Weighted Anderson clusters for the spin-3/2 Heisenberg J₁–J₂ chain with biquadratic and bicubic exchange

Each site n ∈ ℤ has a spin Sₙ of length 3/2 (ħ = 1), and

H = Σₙ [Sₙ·Sₙ₊₁ + 0.75 Sₙ·Sₙ₊₂ − 0.2 (Sₙ·Sₙ₊₁)² − 0.15 (Sₙ·Sₙ₊₂)² + 0.05 (Sₙ·Sₙ₊₁)³].

Bound the ground-state energy per site, e, by sharing each coupling among its copies in a finite cluster, equally and then optimally.

Gaps come from the printed, rounded bounds.

If the translates of K add up to H, then e is at least K's lowest level. All bounds are verified and rounded outwards. On S₁S₂S₃, equal shares give

K = (1/2) (S₁·S₂ + S₂·S₃) + (3/4) S₁·S₃ − (1/10) [(S₁·S₂)² + (S₂·S₃)²] − (3/20) (S₁·S₃)² + (1/40) [(S₁·S₂)³ + (S₂·S₃)³].

The sectors of K begin at −6637/1280 ≈ −5.185 for total spin ½ (2 multiplets), −6.408 for 3/2 (4), −3.320 for 5/2 (3), 0.4875 for 7/2 (2) and 3501/1280 ≈ 2.735 for 9/2 (1). So e ≥ −6.408.

On S₁…S₅, equal shares give

K = (1/4) (S₁·S₂ + S₂·S₃ + S₃·S₄ + S₄·S₅ + S₁·S₃ + S₂·S₄ + S₃·S₅) − (1/20) [(S₁·S₂)² + (S₂·S₃)² + (S₃·S₄)² + (S₄·S₅)² + (S₁·S₃)² + (S₂·S₄)² + (S₃·S₅)²] + (1/80) [(S₁·S₂)³ + (S₂·S₃)³ + (S₃·S₄)³ + (S₄·S₅)³].

The lowest sectors of K begin at −5.801 for total spin ½ (20 multiplets), −6.4704 for 3/2 (34), −5.364 for 5/2 (36) and −4.219 for 7/2 (30). So e ≥ −6.471.

The lowest multiplet has ⟨S₁·S₂⟩ = −3.15, ⟨S₂·S₃⟩ = −0.74, ⟨S₃·S₄⟩ = −0.74 and ⟨S₄·S₅⟩ = −3.15; ⟨S₁·S₃⟩ = 0.23, ⟨S₂·S₄⟩ = −1.41 and ⟨S₃·S₅⟩ = 0.23; ⟨(S₁·S₂)²⟩ = 11.55, ⟨(S₂·S₃)²⟩ = 7.67, ⟨(S₃·S₄)²⟩ = 7.67 and ⟨(S₄·S₅)²⟩ = 11.55; ⟨(S₁·S₃)²⟩ = 6.27, ⟨(S₂·S₄)²⟩ = 6.78 and ⟨(S₃·S₅)²⟩ = 6.27; ⟨(S₁·S₂)³⟩ = −41.39, ⟨(S₂·S₃)³⟩ = −14.56, ⟨(S₃·S₄)³⟩ = −14.56 and ⟨(S₄·S₅)³⟩ = −41.39. To first order, moving part of a positive coupling to a copy with a higher mean, or of a negative coupling to a copy with a lower mean, raises the level, though the joint optimum need not follow this for every copy. Optimizing and rounding gives

K = −0.03 S₁·S₂ + 0.53 S₂·S₃ + 0.53 S₃·S₄ − 0.03 S₄·S₅ + 0.21 S₁·S₃ + 0.33 S₂·S₄ + 0.21 S₃·S₅ + 0.105 (S₁·S₂)² − 0.205 (S₂·S₃)² − 0.205 (S₃·S₄)² + 0.105 (S₄·S₅)² − 0.125 (S₁·S₃)² + 0.1 (S₂·S₄)² − 0.125 (S₃·S₅)² + 0.045 (S₁·S₂)³ − 0.02 (S₂·S₃)³ − 0.02 (S₃·S₄)³ + 0.045 (S₄·S₅)³.

The lowest sectors of K begin at −5.958 for total spin ½, −6.097 for 3/2, −5.847 for 5/2 and −5.982 for 7/2. So e ≥ −6.097. This cluster's −6.095 in the table below uses the shares before rounding.

Matrix-product states of bond dimension χ give e ≤ −5.07399 (χ = 2), −5.926 (χ = 4), −6.002 (χ = 8), −6.013 (χ = 16) and −6.016 (χ = 32 to 48). The table has each cluster's lower bound with equal shares, that level's total spin, and the bound with optimized shares. A gap is the distance to −6.016 as a fraction of that bound's depth below the infinite-temperature energy of −225/128.

cluster | states | equal shares | total spin | gap | optimized | gap | time
S₁S₂S₃ | 64 | −6.408 | 3/2 | 9.2% | −6.408 | 9.2% | 0.01 s
S₁…S₄ | 256 | −7.778 | 0 | 41% | −6.408 | 9.2% | 0.04 s
S₁…S₅ | 1024 | −6.471 | 3/2 | 11% | −6.095 | 1.9% | 0.4 s
S₁…S₆ | 4096 | −6.986 | 0 | 23% | −6.084 | 1.6% | 5 s
S₁…S₇ | 16384 | −6.372 | 3/2 | 8.4% | −6.046 (unconverged) | 0.70% | 11 s

So −6.046 ≤ e ≤ −6.016. The lower bound comes from the row S₁…S₇, by a separate certificate that is not printed. Optimized, S₁…S₅ already beats the −6.372 of seven spins with equal shares.

On S₁…S₆, the rounded shares below, listed from left to right, prove e ≥ −6.179. This cluster's −6.084 in the table above uses the shares before rounding. At the optimum, some state of the lowest level gives all copies of a term one mean. The means are uncertified.

term | copies' means at equal shares | new shares | common mean at the optimum | trial state
Sₙ·Sₙ₊₁ | −3.55, 1.16, −3.36, 1.16, −3.55 | −0.09, 0.35, 0.64, 0.27, −0.17 | −1.831 | −1.639
Sₙ·Sₙ₊₂ | −1.35, −1.41, −1.41, −1.35 | 0.07, 0.34, 0.33, 0.01 | −0.024 | −0.402
(Sₙ·Sₙ₊₁)² | 13.03, 5.20, 12.12, 5.20, 13.03 | 0.07, −0.06, −0.22, −0.06, 0.07 | 9.717 | 9.407
(Sₙ·Sₙ₊₂)² | 7.00, 7.09, 7.09, 7.00 | −0.09, 0.02, 0.01, −0.09 | 5.858 | 5.999
(Sₙ·Sₙ₊₁)³ | −48.16, 4.11, −44.15, 4.11, −48.16 | 0.03, 0, −0.02, 0.01, 0.03 | −28.244 | −25.906

Periodic rings have the uncertified energies per site −6.0748 for 6 sites (below [−6.046, −6.016]), −5.7800 for 7 (above) and −6.0321 for 8 (inside).